Handy–Bessis bounds for the potential 5/r⁴ − 10/r³ + 1/r + 2r² + 0.25r⁶ (three dimensions, ℓ = 1)

A particle in three dimensions has H = ½p² + V(r), with V = 5/r⁴ − 10/r³ + 1/r + 2r² + 0.25r⁶ and ħ = m = 1. Its angular momentum is ℓ = 1. Bound the lowest level of this sector, E₀.

Bounds, including derived ones, are rounded outwards (lower ones down, upper ones up). Widths and widening factors come from the printed numbers.

The reduced radial function u obeys −0.5u″ + Uu = Eu, with U = 5r⁻⁴ − 10r⁻³ + r⁻² + r⁻¹ + 2r² + 0.25r⁶, and vanishes at the origin faster than any power. The lowest state has no node, so μₜ = ∫rᵗu dr are the moments of a positive measure. For a test function h, (H − E)h = R with
  R = −0.5h″ + (0.25r⁶ + 2r² + r⁻¹ + r⁻² − 10r⁻³ + 5r⁻⁴ − E)h.
At E = E₀, ∫Ru dr = 0. Taking h = rᵗ for any integer t gives
  0.25μₜ₊₆ + 2μₜ₊₂ − Eμₜ + μₜ₋₁ − 0.5(t + 1)(t − 2)μₜ₋₂ − 10μₜ₋₃ + 5μₜ₋₄ = 0
With μ₀ = 1, in terms of E, μ₁, μ₋₁, μ₂, μ₋₂, μ₃, μ₋₃, μ₄, μ₋₄ and μ₅,
  μ₆ = 4E − 4μ₋₁ − 8μ₂ − 4μ₋₂ + 40μ₋₃ − 20μ₋₄
  μ₋₅ = −0.4μ₁ + 0.2Eμ₋₁ − 0.2μ₋₂ + 2μ₋₄ − 0.05μ₅
  μ₇ = −4 + 4Eμ₁ − 4μ₋₁ + 40μ₋₂ − 8μ₃ − 20μ₋₃
  μ₋₆ = −0.4 − 0.8μ₁ + 0.4Eμ₋₁ − 0.4μ₋₂ + 0.2Eμ₋₂ − 0.2μ₋₃ − 0.05μ₄ + 4.4μ₋₄ − 0.1μ₅

Their Hankel matrix must be positive, also when weighted by r. Where that fails, some h has R > 0, which the integral above forbids at E₀. At E = 0,
  h = 40r − 198 + 345r⁻¹ − 250r⁻² + 88r⁻³ − 15r⁻⁴ + r⁻⁵
  h″ = 690r⁻³ − 1500r⁻⁴ + 1056r⁻⁵ − 300r⁻⁶ + 30r⁻⁷
  R = 10r⁷ − 49.5r⁶ + 86.25r⁵ − 62.5r⁴ + 102r³ − 399.75r² + 690.25r − 460 + 18r⁻¹ − 283r⁻² + 1932r⁻³ − 3852r⁻⁴ + 3770r⁻⁵ − 1994r⁻⁶ + 576r⁻⁷ − 85r⁻⁸ + 5r⁻⁹
R is positive for r > 0, with minimum 2.1 at r ≈ 0.903. As h > 0 too, the local energy E + R/h exceeds E, and E₀ > 0 (Barta).
At E = 5,
  h = 10r² − 130r + 603 − 1166r⁻¹ + 1053r⁻² − 503r⁻³ + 132r⁻⁴ − 18r⁻⁵ + r⁻⁶
  h″ = 20 − 2332r⁻³ + 6318r⁻⁴ − 6036r⁻⁵ + 2640r⁻⁶ − 540r⁻⁷ + 42r⁻⁸
  R = 2.5r⁸ − 32.5r⁷ + 150.75r⁶ − 291.5r⁵ + 283.25r⁴ − 385.75r³ + 1189r² − 1676.5r − 1038.75 + 5197r⁻¹ − 4214r⁻² − 3148r⁻³ + 11408r⁻⁴ − 13623r⁻⁵ + 9084r⁻⁶ − 3582r⁻⁷ + 820r⁻⁸ − 100r⁻⁹ + 5r⁻¹⁰
R is positive for r > 0, with minimum 1.9 at r ≈ 1.49. Here h changes sign at r ≈ 0.441 and 1.64. Kept only where h < 0, so that hR < 0, the test function is a trial state of energy below E, so E₀ < 5.
The table has the best bounds found as more moments are used, each with an exactly checked h. Diagonalization guides the search for E. The interval's width is relative to the first excitation energy in this sector, E₁ − E₀ ≈ 8.45.

moments | matrix size | E₀ | width | seconds
r⁻⁶ to r⁴ | 6 | ≥ −11.0 | — | 0.04
r⁻⁷ to r⁵ | 7 | ≥ −1.7 | — | 0.05
r⁻⁸ to r⁶ | 8 | [−1.7, 28.9] | 3.6 | 0.08
r⁻⁹ to r⁷ | 9 | [0.6, 22.3] | 2.6 | 0.1
r⁻¹¹ to r⁹ | 11 | [1.65, 2.16] | 0.060 | 0.1
r⁻¹³ to r¹¹ | 13 | [2.0593, 2.071] | 0.0014 | 0.2
r⁻¹⁵ to r¹³ | 15 | [2.0615, 2.06427] | 3.3×10⁻⁴ | 0.3
r⁻¹⁷ to r¹⁵ | 17 | [2.06393, 2.06415] | 2.6×10⁻⁵ | 0.4
r⁻²¹ to r¹⁹ | 21 | [2.0639976, 2.0640024] | 5.7×10⁻⁷ | 0.9

With moments from r⁻¹¹ to r⁹: leaving out the matrix weighted by r widens the interval to [1.4, 4.2], by a factor of 5.5.

Let E* be the lowest level for ℓ = 2. With test functions h,
  R = −0.5h″ + (0.25r⁶ + 2r² + r⁻¹ + 3r⁻² − 10r⁻³ + 5r⁻⁴ − E)h
  0.25μₜ₊₆ + 2μₜ₊₂ − Eμₜ + μₜ₋₁ − 0.5(t + 2)(t − 3)μₜ₋₂ − 10μₜ₋₃ + 5μₜ₋₄ = 0
  μ₆ = 4E − 4μ₋₁ − 8μ₂ − 12μ₋₂ + 40μ₋₃ − 20μ₋₄
  μ₋₅ = −0.4μ₁ + 0.2Eμ₋₁ − 0.2μ₋₂ − 0.4μ₋₃ + 2μ₋₄ − 0.05μ₅
  μ₇ = −4 + 4Eμ₁ − 12μ₋₁ + 40μ₋₂ − 8μ₃ − 20μ₋₃
At E = 2.4,
  h = 30r − 162 + 314r⁻¹ − 240r⁻² + 87r⁻³ − 15r⁻⁴ + r⁻⁵
  h″ = 628r⁻³ − 1440r⁻⁴ + 1044r⁻⁵ − 300r⁻⁶ + 30r⁻⁷
  R = 7.5r⁷ − 40.5r⁶ + 78.5r⁵ − 60r⁴ + 81.75r³ − 327.75r² + 556.25r − 61.2 − 651.6r⁻¹ + 74r⁻² + 1951.2r⁻³ − 3827r⁻⁴ + 3691.6r⁻⁵ − 1964r⁻⁶ + 573r⁻⁷ − 85r⁻⁸ + 5r⁻⁹
R is positive for r > 0, with minimum 1.5 at r ≈ 0.970. Also h > 0, so E* > 2.4.
Moments from r⁻²¹ to r¹⁹ put E* in [4.6617725, 4.661786], and E* − E₀ in [2.5977701, 2.5977884].